4 particles with the Coulomb repulsion 1/r in a periodic 3D cell

4 identical classical particles lie in a periodic cell of volume 4, which is a right prism over a 60° rhombus, with c/a = √(8/3). They and their images interact by v(r) = 1/r, in a uniform neutralizing background. Enclose e₀, the least value of the energy per particle e.

Bounds, including those on the frustration, are rounded outwards (lower ones down, upper ones up). Gaps come from the printed bounds.

The edges are 1.414, 1.414, 2.309, and the wave exp(2πik·x) with indices (n₁ n₂ n₃) has k² = q/48, where q = 32n₁² + 32n₂² + 9n₃² − 32n₁n₂. Take Ewald's split v = s + w with s = erfc(√π r)/r, and let a hat denote the Fourier transform. Then e = b + ½ Σ s(r) + ½ Σ m ŵ(k). The first sum is over a particle's partners and images, averaged over particles, and the second over k ≠ 0, with m = |Σ exp(2πik·x)|²/16. The constant is b = [−ŝ(0) − w(0)]/2 = −1.5. Both sums are nonnegative, and a particle's own images give 0.000833, so e₀ ≥ −1.4992.

A Bravais lattice fits if its reciprocal basis has integer indices with determinant ±4. The best found are:
basis | q | first three r (partners) | ½ Σ s | ½ Σ m ŵ | e, at most
(1 0 1) (0 1 1) (1 1 −2) | 41, 41, 68 | 0.842 (2), 1.099 (4), 1.354 (4) | 0.05405 | 0.05698 | −1.3889
(1 0 0) (0 1 2) (0 1 −2) | 32, 68, 68 | 0.913 (4), 1.155 (2), 1.354 (4) | 0.0536 | 0.0698 | −1.3766
(0 0 2) (1 0 1) (1 2 1) | 36, 41, 105 | 0.707 (2), 1.225 (2), 1.354 (8) | 0.113 | 0.092 | −1.295
(0 0 2) (1 0 1) (1 2 0) | 36, 41, 96 | 0.707 (2), 1.225 (2), 1.307 (4) | 0.113 | 0.092 | −1.295
The best of 304 numerical descents is lower by 0.0220. Its fractional coordinates are about (0 0 0), (0 0 0.5), (0.33 0.33 0.25), (0.67 0.67 0.75). A particle's nearest partners average 6 at 1.00 and 1 at 1.15, and its verified energy gives e₀ ≤ −1.4109.

Following Delsarte and Yudin, move a function g(x) = Σ g_k cos(2πk·x)/4 from the first sum to the second. Both stay nonnegative if g lies below s summed over images and g_k ≥ −ŵ(k), and the bound rises by [g₀ − g(0)]/2. Linear programs find g, and Taylor bounds on boxes prove the inequality. Gaps are relative to the 0.0891 between b and the upper bound. Unused waves have g_k = 0, so their ½ Σ m ŵ is dropped, which is listed for the best trial on the same scale. The relaxed (dual) optimum can give an unused wave an impossible m ≤ −0.002, and the first with k² < 5.5 is named.
q up to | waves | lower bound | gap | dropped | violated | seconds
9 | 2 | −1.4702 | 67% | 56% | m(1 1 0) = −0.13 | 0.2
32 | 8 | −1.4675 | 64% | 43% | m(0 0 2) = −0.25 | 0.1
41 | 22 | −1.4230 | 14% | 11% | m(2 1 2) = −0.37 | 0.3
113 | 66 | −1.4140 | 3.5% | under 0.1% | m(2 1 2) = −0.37 | 0.1
164 | 110 | −1.4139 | 3.4% | under 0.1% | – | 0.2
233 | 184 | no gain | – | under 0.1% | – | 0.1
So −1.4139 ≤ e₀ ≤ −1.4109.

Some waves of the best certificate, with m averaged over those related by symmetry (uncertified; 0 means zero within the solvers' tolerance):
indices | number | q | k | ŵ | ŵ + g_k | m, relaxed | m, trial
(0 0 1) | 2 | 9 | 0.433 | 0.942 | 0.990 | 0 | 0
(1 1 0) | 6 | 32 | 0.816 | 0.0588 | 0.0142 | 0 | 0.063
(0 0 2) | 2 | 36 | 0.866 | 0.0402 | 0.0386 | 0 | 0
(1 1 1) | 12 | 41 | 0.924 | 0.0255 | 0 | 0.25 | 0.19
(1 1 2) | 12 | 68 | 1.190 | 0.00262 | 0 | 0.50 | 0.56
(0 0 3) | 2 | 81 | 1.299 | 0.000940 | 1.1×10⁻⁵ | 0 | 0
(2 1 0) | 6 | 96 | 1.414 | 0.000297 | 0 | 1 | 1
(2 1 1) | 12 | 105 | 1.479 | 0.000151 | 1.1×10⁻⁵ | 0 | 0
(1 1 3) | 12 | 113 | 1.534 | 8.30×10⁻⁵ | 0 | 0.25 | 0.19
Over all waves, and from unrounded values, the trial's ½ Σ (ŵ + g_k) m is over 99% of the gap, with 94% from (1 1 0), and its pairs' s − g is the rest.

The infinite bcc crystal has e = −1.44423. This cell provably frustrates it, by between 0.0303 and 0.0334 per particle.